Choosing moments to bound the energy of a seven-site cluster with 12 bonds in the attractive Hubbard model

The seven sites have one orbital each, and the 12 bonds are 1–2–3–4–5–6, 1–3, 1–4, 2–4, 2–5, 2–6, 2–7 and 4–6. The Hamiltonian is H = −Σ tᵢⱼhᵢⱼ + U Σ nᵢ↑nᵢ↓, where hᵢⱼ = Σσ (c†ᵢσ cⱼσ + h.c.) hops along a bond. The hopping tᵢⱼ is 2 on 2–4, and 1 on the other bonds, with U = −2.

E₀ is the lowest energy of this finite lattice model with four electrons. Which of nine families of constraints raise a lower bound on it most?

Bounds are rounded outwards (lower ones down, upper ones up). Unless stated otherwise, gaps and percentages come from the printed numbers.

The one-electron levels are −4.440, −1, −0.274, 1 (twice), 1.461 and 2.253, so four free electrons close a shell below a gap of 0.726, at a total of −10.88. With the interaction, the best determinant found gives E₀ ≤ −12.20582, and a Lanczos vector of spin 0 over 441 determinants gives E₀ ≤ −12.46856. Their difference, 0.26274, serves as the correlation energy.

A ground state makes the matrix ⟨A†B⟩ positive semidefinite for A, B in any list of operators, and has ⟨A†(Σnᵢ − 4)⟩ = 0, so the least ⟨H⟩ under these conditions is a lower bound. The first list has 1, cᵢσ, nᵢ, nᵢ↑nᵢ↓, cᵢ↑cᵢ↓, the spins Sᵢ and their adjoints. Averaging over spin rotations and the eight permutations of the sites that preserve H leaves 62 unknown moments, and the bound is −14.88024, which up to rounding is the free value plus U for two pairs. No state has the optimal moments found. They make site 2 empty, single and double with probabilities p₀ = 0.696, p₁ = 0.000 and p₂ = 0.304, for which Cauchy–Schwarz limits √(⟨h₁₂⟩² + ⟨h₂₃⟩² + ⟨h₂₄⟩² + ⟨h₂₅⟩² + ⟨h₂₆⟩² + ⟨h₂₇⟩²) to √(8p₁)(√p₀ + √p₂) = 0.00, yet they have √(0.695² + 0.695² + 1.174² + 0.695² + 0.695² + 0.274²) = 1.84.

At site 1 the equations of motion are
  [c₁↑, H] = −c₂↑ − c₃↑ − c₄↑ − 2n₁↓c₁↑,
  [n₁↓c₁↑, H] = −2n₁↓c₁↑ − (n₁↓c₂↑ − S⁻₁c₂↓ + c†₂↓c₁↑c₁↓) − (n₁↓c₃↑ − S⁻₁c₃↓ + c†₃↓c₁↑c₁↓) − (n₁↓c₄↑ − S⁻₁c₄↓ + c†₄↓c₁↑c₁↓).
They suggest some of these nine candidates, each taken together with adjoints, spin-rotated images and i ↔ j:
- Hubbard operators: nᵢ↓cᵢ↑ on the 7 sites
- bond hops: c†ᵢσ cⱼσ′ on the 12 bonds
- spin-dressed electrons: Sᶻᵢcⱼ↑ + S⁻ᵢcⱼ↓ on the 12 bonds
- pair-dressed holes: c†ⱼ↓cᵢ↑cᵢ↓ on the 12 bonds
- spin-3/2 operators: S⁺ᵢcⱼ↓ on the 12 bonds
- exchange operators: Sᵢ·Sⱼ on the 12 bonds
- distant pair dressings: c†ₖ↓cᵢ↑cᵢ↓ on the 9 pairs i, k two bonds apart
- three-site operators: the spin-½ parts of c†cc, one factor per site, on the 21 connected triples
- two-site density matrices: ρ ⪰ 0 on the 12 bonds

Each round tries every candidate left. The table gives the share of the remaining gap that it closes, and the best is kept. A row ends when its family is kept. We stop after four rounds. Figures for sets whose bounds aren't printed use unrounded values.

candidate | round 1 | round 2 | round 3 | round 4
Hubbard operators | 94%
bond hops | 91% | 14% | 44% | 6%
spin-dressed electrons | 70% | 49% | 93%
pair-dressed holes | 0% | 23% | 82% | 83%
spin-3/2 operators | 0% | 0% | 14% | 11%
exchange operators | 0% | 0% | 1% | 1%
distant pair dressings | 0% | 19% | 50% | 64%
three-site operators | 39% | 56%
two-site density matrices | 69% | 9% | 27% | 30%

round | added | moments | largest block | seconds for the kept set | E₀ ≥ | gap/correlation energy
1 | Hubbard operators | 84 | 8 | 0.05 | −12.61345 | 55%
2 | three-site operators | 709 | 44 | 2.2 | −12.53197 | 24%
3 | spin-dressed electrons | 850 | 53 | 3.7 | −12.47301 | 1.7%
4 | pair-dressed holes | 905 | 62 | 3.2 | −12.46930 | 0.28%

The pair-dressed holes work together with the Hubbard operators: they raise the bound by under 0.001 in round 1, but by 0.033 in round 2. Once the Hubbard operators are in, the gain from bond hops falls from 2.188 to 0.021. Leaving one family out of the final set multiplies its gap by 6.1 (Hubbard operators), 56 (three-site operators), 15 (spin-dressed electrons) and 6.0 (pair-dressed holes).

Here are some uncertified moments of the optima found, beside the symmetry-averaged trial state's. Some spin correlations are left out.

moment | round 1 | round 2 | round 4 | trial state
⟨n₁⟩ | 0.657 | 0.664 | 0.703 | 0.704
⟨n₂⟩ | 0.630 | 0.622 | 0.603 | 0.603
⟨n₄⟩ | 0.562 | 0.562 | 0.558 | 0.558
⟨n₇⟩ | 0.182 | 0.159 | 0.026 | 0.025
⟨n₁↑n₁↓⟩ | 0.185 | 0.179 | 0.182 | 0.181
⟨n₂↑n₂↓⟩ | 0.136 | 0.120 | 0.111 | 0.111
⟨n₄↑n₄↓⟩ | 0.102 | 0.101 | 0.096 | 0.096
⟨n₇↑n₇↓⟩ | 0.073 | 0.066 | 0.001 | 0.001
⟨h₁₂⟩ | 0.674 | 0.677 | 0.689 | 0.689
⟨h₁₃⟩ | 1.237 | 1.260 | 1.321 | 1.322
⟨h₁₄⟩ | 0.673 | 0.667 | 0.665 | 0.665
⟨h₂₄⟩ | 1.135 | 1.147 | 1.150 | 1.150
⟨h₂₇⟩ | 0.376 | 0.339 | 0.242 | 0.241
⟨S₁·S₂⟩ | – | – | −0.042 | −0.042
⟨S₁·S₃⟩ | – | – | −0.124 | −0.124
⟨S₁·S₄⟩ | – | – | −0.039 | −0.039
⟨S₂·S₄⟩ | – | – | −0.112 | −0.112

The mean occupations per one-electron orbital, each rounded on its own, are:

level | round 1 | round 2 | round 4 | trial state
−4.440 | 1.992 | 1.989 | 1.984 | 1.984
−1.000 | 1.714 | 1.758 | 1.905 | 1.906
−0.274 | 0.200 | 0.164 | 0.008 | 0.006
1.000 | 0.038 | 0.034 | 0.043 | 0.043
1.461 | 0.012 | 0.016 | 0.014 | 0.014
2.253 | 0.006 | 0.006 | 0.004 | 0.004

With the multipliers checked in interval arithmetic, the families kept give −12.46930 ≤ E₀ ≤ −12.46856. For other values of U, here is the bracket with the first list and Hubbard operators, and the share of it that one more family closes.

U | −8 | 1 | 2 | 4 | 8 | 16
E₀ ≤ | −20.240 | −10.278 | −9.781 | −9.078 | −8.471 | −7.860
E₀ ≥ | −20.869 | −10.347 | −10.053 | −9.732 | −9.347 | −8.953
bond hops | 8% | 44% | 49% | 49% | 56% | 54%
spin-dressed electrons | 16% | 84% | 84% | 75% | 79% | 78%
pair-dressed holes | 20% | 41% | 34% | 28% | 31% | 27%
spin-3/2 operators | 0% | 0% | 0% | 0% | 0% | 0%
exchange operators | 0% | 0% | 0% | 0% | 0% | 0%
distant pair dressings | 7% | 35% | 24% | 16% | 17% | 11%
three-site operators | 18% | 62% | 50% | 46% | 57% | 58%
two-site density matrices | 6% | 12% | 20% | 20% | 26% | 25%